Is there a complete gap above band 2 of a rectangular lattice with plane group p2mg?

An atom in the infinite continuum has H = −∇² + V with

V = −0.8 cos y + 0.8 sin x sin y + 0.3 cos 2x.

The coordinates are the phases bᵢ·r of the cell's reciprocal basis, so ∇² = ∂x² + 0.75∂y², with energies in units of ħ²b₁²/2m. Reciprocal vectors G = (h, j) have integer entries, and |G|² = h² + 0.75j². Bound Δ = min E₃(k) − max E₂(k), over the whole Brillouin zone of the primitive cell.

Bounds are rounded outwards (lower ones down, upper ones up), and squared distances are rounded up. Percentages and bounds on Δ come from the printed numbers, unless marked “before rounding” or “by slope”.

Term by term V ≥ −(0.8×1 + 0.8×1 + 0.3×1) = −1.9, and subdividing the cell proves V ≥ v = −1.44. Treated as separate oscillators (uncertified), the wells give Δ ≈ 1.3.

well at (in units of π) | per primitive cell | V | curvatures κ | quanta √(2κ) | lowest level
(3/2, 1/4) | 2 | −1.43 | 0.849, 1.77 | 1.30, 1.88 | 0.16

Symmetry and time reversal leave 1/4 of the zone, a quadrilateral with corners Γ = (0, 0), Y = (0, 1/2), X = (1/2, 0) and S = (1/2, 1/2), where |k|² ≤ 7/16. Plane waves up to a cutoff give upper bounds. On the rest H(k) ≥ d(G) = (|G| − |k|max)² − 1.44. If every d exceeds 0.9, subtracting Σ V|G⟩⟨G|V/(d − 0.9) over them (Schur) gives a lower matrix, whose levels below 0.9 are lower bounds at every k. Where a coarse search puts the edges, the two matrices give:

G² up to | waves | least d | E₂ at Γ | E₃ at (3/10, 1/2)
3 | 11 | (√4 − 0.661)² − 1.44 ≈ 0.4 | ≤ 0.232, no lower bound | ≤ 0.623, no lower bound
6.75 | 23 | (√7 − 0.661)² − 1.44 ≈ 2.5 | [0.190, 0.206] | [0.561, 0.573]
13 | 51 | (√15.75 − 0.661)² − 1.44 ≈ 9.5 | [0.201400, 0.201432] | [0.567665, 0.567681]

With 51 waves, the symmetry points and corners show that Δ ≤ 0.663 − 0.201 = 0.462:

k | levels for V = 0 | lower bands, roughly | E₂ | E₃
Γ | 0, 3/4 (×2) | −0.40 | [0.201, 0.202] | [0.815, 0.816]
Y | 3/16 (×2), 19/16 (×4) | −0.38 | [0.138, 0.139] | [0.749, 0.750]
X | 1/4 (×2), 1 (×4) | −0.18 | [−0.179, −0.178] | [0.842, 0.843]
S | 7/16 (×4) | −0.16 | [−0.164, −0.163] | [0.662, 0.663]

In between, use that H(k) − |k|² is affine in k. Cut the domain into six cells and freeze the two lowest states of each centre. Their top Ritz value is at least E₂ and convex in k, so the corners prove E₂ ≤ 0.298:

corners | top Ritz value there
Γ, Y, (1/4, 1/4) | 0.298, 0.218, 0.130
Γ, (1/4, 0), (1/4, 1/4) | 0.293, 0.083, 0.092
(1/4, 0), X, (1/4, 1/4) | 0.070, −0.148, 0.088
(1/4, 1/4), Y, (1/4, 1/2) | 0.107, 0.219, 0.069
(1/4, 1/4), (1/4, 1/2), S | 0.082, 0.065, −0.122
(1/4, 1/4), X, S | 0.080, −0.113, −0.091

For E₃, cut the domain afresh, and in each cell add to the lower matrix a large multiple of the projector on the centre's two lowest states. That has rank two, so the least eigenvalue μ is still at most E₃. For any point c, μ − |k − c|² is concave in k, so its least value at the corners bounds the whole cell. With rounded entries this gives E₃ ≥ 0.550, as the worst cell keeps the better bound that the same test gave on a larger cell, from which it was cut:

corners | μ there | c | squared distance to c | least difference | bound kept from a larger cell
Γ, Y, (1/4, 1/4) | 0.770, 0.713, 0.571 | (1/4, 1/4) | 0.110, 0.110, 0 | 0.571 | –
Γ, X, (1/4, 1/4) | 0.667, 0.785, 0.609 | (0.19, 0.19) | 0.064, 0.124, 0.007 | 0.602 | –
(1/8, 3/8), Y, (1/4, 1/2) | 0.637, 0.744, 0.537 | (1/4, 1/2) | 0.028, 0.063, 0 | 0.537 | 0.550 on (1/4, 1/4), Y, (1/4, 1/2)
(1/4, 1/4), (1/8, 3/8), (1/4, 1/2) | 0.606, 0.626, 0.557 | (1/4, 1/2) | 0.047, 0.028, 0 | 0.557 | –
(1/4, 1/4), (1/4, 1/2), S | 0.605, 0.553, 0.625 | (1/4, 1/2) | 0.047, 0, 0.063 | 0.553 | –
(1/4, 1/4), X, S | 0.602, 0.784, 0.594 | (0.38, 0.38) | 0.030, 0.123, 0.026 | 0.568 | –

Conversely, E₂ ≥ 0.201400 at Γ and E₃ ≤ 0.566574 at about (0.279, 0.500), found by the bisection below, so Δ ≤ 0.365174. The slack is the distance to that, as a share of its size. Now bisect the worst cell repeatedly, each half keeping its parent's bound if that is better. Here the corner values and distances aren't rounded. For comparison, the last column uses only that √(E + 1.44) has slope at most 1 in k, with at least as many cells.

cells | max E₂ ≤ | min E₃ ≥ | Δ ≥ | slack | time | Δ ≥, by slope
2 + 2 | 0.427 | 0.456 | 0.029 | 92% | 14 ms | −1.435
6 + 6 | 0.298 | 0.550 | 0.252 | 31% | 52 ms | −0.694
24 + 24 | 0.2026 | 0.5663 | 0.3637 | 0.40% | 0.2 s | −0.070
100 + 100 | 0.201432 | 0.566558 | 0.365126 | 0.013% | 1.0 s | 0.214

So 0.365126 ≤ Δ ≤ 0.365174, and the gap is complete. Before rounding, the cutoff's uncertainty in the two levels behind the upper bound makes up nearly all of this interval. Discarding the cells whose bounds rule them out puts the maximum within 0.055 of Γ and the minimum within 0.010 of (0.279, 0.5), up to symmetry, so the gap is indirect. The symmetry points and corners alone overestimate Δ by at least 0.662 − 0.202 − 0.3652 = 0.0948. The oscillator estimate is about 3.6 times the gap.

The same proof at other depths gives:

V scaled by | max E₂ | min E₃ | Δ
0.25 | [0.700, 0.703] | [0.486, 0.488] | [−0.217, −0.212]
0.5 | [0.571, 0.572] | [0.531, 0.532] | [−0.041, −0.039]
0.75 | [0.398, 0.399] | [0.560, 0.561] | [0.161, 0.163]
1 | [0.201400, 0.201432] | [0.566558, 0.566574] | [0.365126, 0.365174]

The gap opens between 0.5 and 0.75 times this depth.